Temple and Schur bounds for Cu₅ as a ring of 5

All 5 sites are Cu²⁺ (s = 1/2). H = Σ J Sᵢ·Sⱼ over 5 bonds (model values, cm⁻¹):
J = −25 on 3–4
J = 20 on 1–2, 1–5, 2–3, 4–5
Bound E(S), the lowest energy of total spin S, and find the ground state's spin.

Bounds are rounded outwards (lower ones down, upper ones up), and the squared elements w and the terms of Schur's sum are rounded up. Errors and differences come from the printed numbers.

With S(…) summing spins, H is H₀ = −25 S₃·S₄ + 20 S(1,3,4)·S(2,5) plus V = −20 S₂·S₄ − 20 S₃·S₅. If S(3,4), S(1,3,4) and S(2,5) have spins a, b and c, H₀ has Kambe's levels ε = −12.5 a(a+1) − 10 b(b+1) − 10 c(c+1) + 10 S(S+1) + 18.75. Piece by piece,
  −20 S₂·S₄ ≥ −20×(1/2)×(1/2) = −5
  −20 S₃·S₅ ≥ −20×(1/2)×(1/2) = −5
So V ≥ −5 − 5 = −10.

By Weyl, a sector's nth level is at least its nth ε − 10; ρ is this bound for n = 2. Its first Kambe state has ⟨H⟩ = η ≥ E, where each bond of V adds J × projection factors × the dot product of the groups it joins. V's squared elements w to other states follow from 6j symbols, and only nonzero ones are listed. Temple gives E ≥ η − Σw/(ρ − η) if η < ρ. The Schur complement gives E ≥ L if L < ρ and Σ w/(ε − 10 − L) ≤ η − L.

S = 1/2, 5 multiplets: (a, b, c) = (1, 3/2, 1) at ε = −56.25, (1, 1/2, 1) at −26.25, (1, 1/2, 0) at −6.25, (0, 1/2, 1) at −1.25, …
  η = −56.25 − 20×(1/2)×(1/3)×(−5/2) − 20×(1/3)×(1/2)×(−5/2) = −475/12, between −39.5834 and −39.5833, and ρ = −36.25.
  To (1, 1/2, 1) at −26.25: w = (−20 − 20)²×1/72 < 22.223
  To (0, 1/2, 0) at 18.75: w = (−20 − 20)²×1/8 = 200
  Temple: E ≥ −39.5834 − 222.223/3.3333 ≥ −106.26, worse than Weyl's −66.25.
  Schur: L = −45.64 works, as 22.223/9.39 + 200/54.39 ≤ 2.3667 + 3.6772 = 6.0439 ≤ 6.0566.

S = 3/2, 4 multiplets: (a, b, c) = (1, 3/2, 1) at ε = −26.25, (1, 3/2, 0) at −6.25, (1, 1/2, 1) at 3.75, (0, 1/2, 1) at 28.75.
  η = −26.25 − 20×(1/2)×(1/3)×(−1) − 20×(1/3)×(1/2)×(−1) = −235/12, between −19.584 and −19.583, and ρ = −16.25.
  To (1, 1/2, 1) at 3.75: w = (−20 − 20)²×5/144 < 55.56
  Temple: E ≥ −19.584 − 55.56/3.333 ≥ −36.26.
  Schur: L = −22.92 works, as 55.56/16.67 ≤ 3.333 ≤ 3.336.

Diagonalization certifies −43.028 ≤ E(1/2) ≤ −43.027. Errors from that upper end, relative to η − E ≈ −39.5833 + 43.027 = 3.4437, with Schur and Ritz keeping the lowest Kambe states exactly:
  Weyl: ≥ −66.25 (674%)
  Temple: ≥ −106.26 (1836%)
  1 state: ≥ −45.64 (76%), ≤ −39.5833 (100%)
  2 to 4 states: ≥ −43.55 (15%), ≤ −40.39 (77%)
Second-order perturbation theory, −39.5833 − 22.223/30 − 200/75 ≈ −42.991, is too high by 1.0% of η − E.

For other spins Weyl gives E(5/2) ≥ 13.75 from (1, 3/2, 1). So S = 1/2 is lowest, by between −22.92 + 43.027 = 20.107 and −19.583 + 43.028 = 23.445 cm⁻¹.